From DQG towards DQG+T1+T2, one inequality at a time: HAsF, (7e, 5o)

The model geometry is Cs, with these bond lengths in Å: As–F 1.75; As–H 1.54. Angle: H–As–F 95°. H is the Coulomb Hamiltonian of 7 electrons in the 5 natural orbitals of a ²A″ CASSCF/cc-pVDZ solution, with 18 inner orbitals (14 a′, 4 a″) kept full. This finite model is defined by its integrals in double precision, and its lower bounds say nothing about the continuum.

Orbitals (Cs labels; main atomic weights):
1 (a′): on As; As 4s 84%, As 4p 9%
2 (a″): F 2pπ
3 (a′): σ(As–F); F 2p 76%, As 4p 20%
4 (a″): As 4pπ
5 (a′): σ*(As–F); As 4p 54%, F 2p 15%, non-valence 20%

The determinant Φ with occupations |22210⟩ and unpaired spins up lies at −2334.1769 hartree. E is H's lowest doublet eigenvalue, in millihartree (mEh) from there, and −E will be called the correlation energy. Starting from the DQG lower bound, how much does each short violated inequality of type T1 or T2 buy?

Energy bounds are rounded outwards (lower ones down, upper ones up). The gaps and percentages that follow come from the printed numbers, and are rounded up where marked ≤.

⟨H⟩ is linear in the one- and two-electron density matrices (the moments), so its minimum under conditions that every state obeys is a lower bound, here certified in interval arithmetic. The minimizing moments are called the optimum. With annihilators a, occupations n = a†a and their total N, ⟨B†B⟩ ≥ 0 for any linear combination B of monomials aa (D), a†a† (Q) or a†a (G). For aaa (T1) or a†aa (T2), the three-electron terms cancel in ⟨B†B + BB†⟩ ≥ 0. With S_z = S = 1/2, the sum rules are ⟨X(N↑ − 4)⟩ = ⟨X(N↓ − 3)⟩ = ⟨XS₊⟩ = 0 for X = 1 or a†a.

Full CI (20 ²A″ functions) gives a state Ψ with the leading weights |22210⟩ 0.983, |22012⟩ 0.012, |21121⟩ 0.0036, |02212⟩ 0.00040, |21022⟩ 0.00022 and occupations 1.999, 1.996, 1.972, 1.004, 0.029. Ψ proves E ≤ −28.3981 and is numerically exact, so a lower bound's gap to that is its own slack. DQG gives E ≥ −28.5921, a gap of 0.68% of the correlation energy, and DQG+T1+T2 gives E ≥ −28.3982 (≤ 0.00036%, in 0.5 s). Each step below finds a few monomials that expose a violation in the last optimum, imposes the condition on all their combinations (a small block of its matrix), and minimizes again. Progress is given as a share of the way from DQG to DQG+T1+T2. Moments are uncertified, and those of the DQG optimum include the occupations 1.999, 1.995, 1.972, 1.005, 0.029.

Step 1. The optimum violates T2 on orbitals 1 [on As] and 4 [As 4pπ]. For B = a†₁↑a₄↓a₁↓ (braces are anticommutators), {B†, B} = (1−n₁↑)n₁↓n₄↓ + n₁↑(1−n₁↓)(1−n₄↓) = n₁↑ − n₁↑n₁↓ − n₁↑n₄↓ + n₁↓n₄↓ has the mean 0.00004 in Ψ, but −0.00011 in that optimum. Then E ≥ −28.5833, up by 0.0088, and 4.5% of the way.

Step 2. The optimum violates T2 on orbitals 2 [F 2pπ], 3 [σ(As–F)], 4 [As 4pπ] and 5 [σ*(As–F)]. Take B₁ = a†₅↑a₃↓a₂↓ and B₂ = a†₃↑a₄↓a₃↓.
rounded mean of | Ψ | after step 1
{B₁†, B₁} = n₂↓n₃↓(1−n₅↑) + (1−n₂↓)(1−n₃↓)n₅↑ = n₅↑ + n₂↓n₃↓ − n₂↓n₅↑ − n₃↓n₅↑ | 0.98368 | 0.98345
{B₂†, B₂} = (1−n₃↑)n₃↓n₄↓ + n₃↑(1−n₃↓)(1−n₄↓) | 0.00207 | 0.00192
{B₁†, B₂} = [n₃↓ + (1−n₃↓)]a†₂↓a†₃↑a₅↑a₄↓ = a†₂↓a†₃↑a₅↑a₄↓ | 0.04497 | 0.04486
In the last column the cross term's size exceeds the Cauchy–Schwarz limit √(0.98345×0.00192) = 0.04345. For B = B₁ − 19B₂, ⟨B†B + BB†⟩ = 0.98345 + 361×0.00192 − 38×0.04486 = −0.02811, against 0.02209 in Ψ. Then E ≥ −28.5749, up by 0.0084, and 8.9% of the way.

Step 3. The optimum violates T2 on orbitals 1 [on As], 3 [σ(As–F)], 4 [As 4pπ] and 5 [σ*(As–F)]. Take B₁ = a†₄↓a₁↓a₁↑, B₂ = a†₄↓a₃↓a₃↑ and B₃ = a†₄↓a₅↓a₅↑.
rounded mean of | Ψ | after step 2
{B₁†, B₁} = n₁↑n₁↓(1−n₄↓) + (1−n₁↑)(1−n₁↓)n₄↓ = n₄↓ + n₁↑n₁↓ − n₁↑n₄↓ − n₁↓n₄↓ | 0.99544 | 0.99533
{B₂†, B₂} = n₃↑n₃↓(1−n₄↓) + (1−n₃↑)(1−n₃↓)n₄↓ | 0.98425 | 0.98380
{B₃†, B₃} = (1−n₄↓)n₅↑n₅↓ + n₄↓(1−n₅↑)(1−n₅↓) | 0.01236 | 0.01215
{B₁†, B₂} = [(1−n₄↓) + n₄↓]a†₁↑a†₁↓a₃↓a₃↑ = a†₁↑a†₁↓a₃↓a₃↑ | 0.00214 | 0.00235
{B₁†, B₃} = [(1−n₄↓) + n₄↓]a†₁↑a†₁↓a₅↓a₅↑ = a†₁↑a†₁↓a₅↓a₅↑ | −0.01996 | −0.02189
{B₂†, B₃} = [(1−n₄↓) + n₄↓]a†₃↑a†₃↓a₅↓a₅↑ = a†₃↑a†₃↓a₅↓a₅↑ | −0.10765 | −0.10791
For B = B₁ + 4B₂ + 36B₃, the last column gives ⟨B†B + BB†⟩ = 0.99533 + 16×0.98380 + 1296×0.01215 + 8×0.00235 − 72×0.02189 − 288×0.10791 = −0.15283, against 0.33880 in Ψ. Then E ≥ −28.5705, up by 0.0044, and 11% of the way.

Step 4. The optimum violates T2 on orbitals 2 [F 2pπ], 3 [σ(As–F)] and 4 [As 4pπ]. Take B₁ = a†₂↑a₄↓a₃↓ and B₂ = a†₃↑a₄↓a₂↓.
rounded mean of | Ψ | after step 3
{B₁†, B₁} = (1−n₂↑)n₃↓n₄↓ + n₂↑(1−n₃↓)(1−n₄↓) = n₂↑ − n₂↑n₃↓ − n₂↑n₄↓ + n₃↓n₄↓ | 0.01184 | 0.01180
{B₂†, B₂} = n₂↓(1−n₃↑)n₄↓ + (1−n₂↓)n₃↑(1−n₄↓) | 0.00015 | 0.00008
{B₁†, B₂} = −[n₄↓ + (1−n₄↓)]a†₃↑a†₃↓a₂↓a₂↑ = −a†₃↑a†₃↓a₂↓a₂↑ | −0.00135 | −0.00137
For B = B₁ + 6B₂, the last column gives ⟨B†B + BB†⟩ = 0.01180 + 36×0.00008 − 12×0.00137 = −0.00176, against 0.00104 in Ψ. Then E ≥ −28.5634, up by 0.0071, and 15% of the way.

Step 5. The optimum violates T2 on orbitals 1 [on As], 2 [F 2pπ] and 4 [As 4pπ]. Take B₁ = a†₁↑a₂↓a₁↓ and B₂ = a†₁↑a₄↓a₁↓.
rounded mean of | Ψ | after step 4
{B₁†, B₁} = (1−n₁↑)n₁↓n₂↓ + n₁↑(1−n₁↓)(1−n₂↓) = n₁↑ − n₁↑n₁↓ − n₁↑n₂↓ + n₁↓n₂↓ | 0.00012 | 0.00011
{B₂†, B₂} = (1−n₁↑)n₁↓n₄↓ + n₁↑(1−n₁↓)(1−n₄↓) | 0.00004 | 0.00000
{B₁†, B₂} = [(1−n₁↑)n₁↓ − n₁↑(1−n₁↓)]a†₂↓a₄↓ = −(n₁↑ − n₁↓)a†₂↓a₄↓ | −0.00005 | −0.00013
In the last column B₂ has a mean square of about zero, which by Cauchy–Schwarz leaves no room for such a cross term. For B = B₁ + B₂, ⟨B†B + BB†⟩ = 0.00011 + 0.00000 − 2×0.00013 = −0.00015, against 0.00006 in Ψ. Then E ≥ −28.5584, up by 0.0050, and 17% of the way.

Step 6. The optimum violates T1 on orbitals 1 [on As], 2 [F 2pπ], 3 [σ(As–F)] and 5 [σ*(As–F)]. Take B₁ = a₃↓a₁↓a₁↑, B₂ = a₃↓a₂↓a₂↑ and B₃ = a₅↓a₅↑a₃↓.
rounded mean of | Ψ | after step 5
{B₁†, B₁} = n₁↑n₁↓n₃↓ + (1−n₁↑)(1−n₁↓)(1−n₃↓) = 1 − n₁↑ − n₁↓ − n₃↓ + n₁↑n₁↓ + n₁↑n₃↓ + n₁↓n₃↓ | 0.98568 | 0.98556
{B₂†, B₂} = n₂↑n₂↓n₃↓ + (1−n₂↑)(1−n₂↓)(1−n₃↓) | 0.98395 | 0.98363
{B₃†, B₃} = n₃↓n₅↑n₅↓ + (1−n₃↓)(1−n₅↑)(1−n₅↓) | 0.00057 | 0.00051
{B₁†, B₂} = [n₃↓ + (1−n₃↓)]a†₁↑a†₁↓a₂↓a₂↑ = a†₁↑a†₁↓a₂↓a₂↑ | 0.00025 | 0.00026
{B₁†, B₃} = [n₃↓ + (1−n₃↓)]a†₁↑a†₁↓a₅↓a₅↑ = a†₁↑a†₁↓a₅↓a₅↑ | −0.01996 | −0.02117
{B₂†, B₃} = [n₃↓ + (1−n₃↓)]a†₂↑a†₂↓a₅↓a₅↑ = a†₂↑a†₂↓a₅↓a₅↑ | −0.01229 | −0.01227
For B = 2B₁ + B₂ + 73B₃, the last column gives ⟨B†B + BB†⟩ = 4×0.98556 + 0.98363 + 5329×0.00051 + 4×0.00026 − 292×0.02117 − 146×0.01227 = −0.32836, against 0.34254 in Ψ. Then E ≥ −28.5411, up by 0.0173, and 26% of the way.

Step 7. The optimum violates T1 on orbitals 1 [on As], 2 [F 2pπ], 3 [σ(As–F)] and 5 [σ*(As–F)]. Take B₁ = a₂↓a₁↓a₁↑, B₂ = a₃↓a₃↑a₂↓ and B₃ = a₅↓a₅↑a₂↓.
rounded mean of | Ψ | after step 6
{B₁†, B₁} = n₁↑n₁↓n₂↓ + (1−n₁↑)(1−n₁↓)(1−n₂↓) = 1 − n₁↑ − n₁↓ − n₂↓ + n₁↑n₁↓ + n₁↑n₂↓ + n₁↓n₂↓ | 0.99541 | 0.99523
{B₂†, B₂} = n₂↓n₃↑n₃↓ + (1−n₂↓)(1−n₃↑)(1−n₃↓) | 0.98418 | 0.98382
{B₃†, B₃} = n₂↓n₅↑n₅↓ + (1−n₂↓)(1−n₅↑)(1−n₅↓) | 0.01220 | 0.01218
{B₁†, B₂} = [n₂↓ + (1−n₂↓)]a†₁↑a†₁↓a₃↓a₃↑ = a†₁↑a†₁↓a₃↓a₃↑ | 0.00214 | 0.00227
{B₁†, B₃} = [n₂↓ + (1−n₂↓)]a†₁↑a†₁↓a₅↓a₅↑ = a†₁↑a†₁↓a₅↓a₅↑ | −0.01996 | −0.02106
{B₂†, B₃} = [n₂↓ + (1−n₂↓)]a†₃↑a†₃↓a₅↓a₅↑ = a†₃↑a†₃↓a₅↓a₅↑ | −0.10765 | −0.10799
For B = B₁ + 4B₂ + 37B₃, the last column gives ⟨B†B + BB†⟩ = 0.99523 + 16×0.98382 + 1369×0.01218 + 8×0.00227 − 74×0.02106 − 296×0.10799 = −0.09455, against 0.11977 in Ψ. Then E ≥ −28.5368, up by 0.0043, and 29% of the way.

Step 8. The optimum violates T2 on orbitals 2 [F 2pπ], 3 [σ(As–F)], 4 [As 4pπ] and 5 [σ*(As–F)]. Take B₁ = a†₃↑a₅↓a₂↓, B₂ = a†₃↑a₄↓a₃↓ and B₃ = a†₃↑a₃↓a₂↓.
rounded mean of | Ψ | after step 7
{B₁†, B₁} = n₂↓(1−n₃↑)n₅↓ + (1−n₂↓)n₃↑(1−n₅↓) = n₃↑ − n₂↓n₃↑ + n₂↓n₅↓ − n₃↑n₅↓ | 0.01182 | 0.01191
{B₂†, B₂} = (1−n₃↑)n₃↓n₄↓ + n₃↑(1−n₃↓)(1−n₄↓) | 0.00207 | 0.00212
{B₃†, B₃} = n₂↓(1−n₃↑)n₃↓ + (1−n₂↓)n₃↑(1−n₃↓) | 0.00155 | 0.00169
{B₁†, B₂} = [(1−n₃↑) + n₃↑]a†₂↓a†₅↓a₄↓a₃↓ = a†₂↓a†₅↓a₄↓a₃↓ | 0.00490 | 0.00501
{B₁†, B₃} = [n₂↓(1−n₃↑) − (1−n₂↓)n₃↑]a†₅↓a₃↓ = (n₂↓ − n₃↑)a†₅↓a₃↓ | −0.00051 | −0.00029
{B₂†, B₃} = −[(1−n₃↑)n₃↓ − n₃↑(1−n₃↓)]a†₄↓a₂↓ = (n₃↑ − n₃↓)a†₄↓a₂↓ | −0.00039 | −0.00054
For B = 2B₁ − 5B₂ − B₃, the last column gives ⟨B†B + BB†⟩ = 4×0.01191 + 25×0.00212 + 0.00169 − 20×0.00501 + 4×0.00029 − 10×0.00054 = −0.00211, against 0.00072 in Ψ. Then E ≥ −28.5342, up by 0.0026, and 30% of the way.

Some later steps, taken in the same way:
step | type | the block's lowest eigenvalue | E ≥ | of the way | gap over −E
10 | T2 | −0.000061 | −28.5170 | 39% | 0.42%
15 | T2 | −0.000022 | −28.4858 | 55% | 0.31%
20 | T2 | −0.000023 | −28.4558 | 70% | 0.20%
30 | T2 | −0.000005 | −28.4321 | 83% | 0.12%
40 | T2 | −0.000004 | −28.4291 | 84% | 0.11%

At step 10, withdrawing the block of step 1, 2, 3, 4, 5, 6, 7 or 8 would cost under 0.0001, 0.0045, under 0.0001, 0.0095, 0.0001, 0.0167, 0.0014 or under 0.0001 mEh. After step 40, the whole matrices still have an eigenvalue of −0.00006 in T1 and −0.00009 in T2.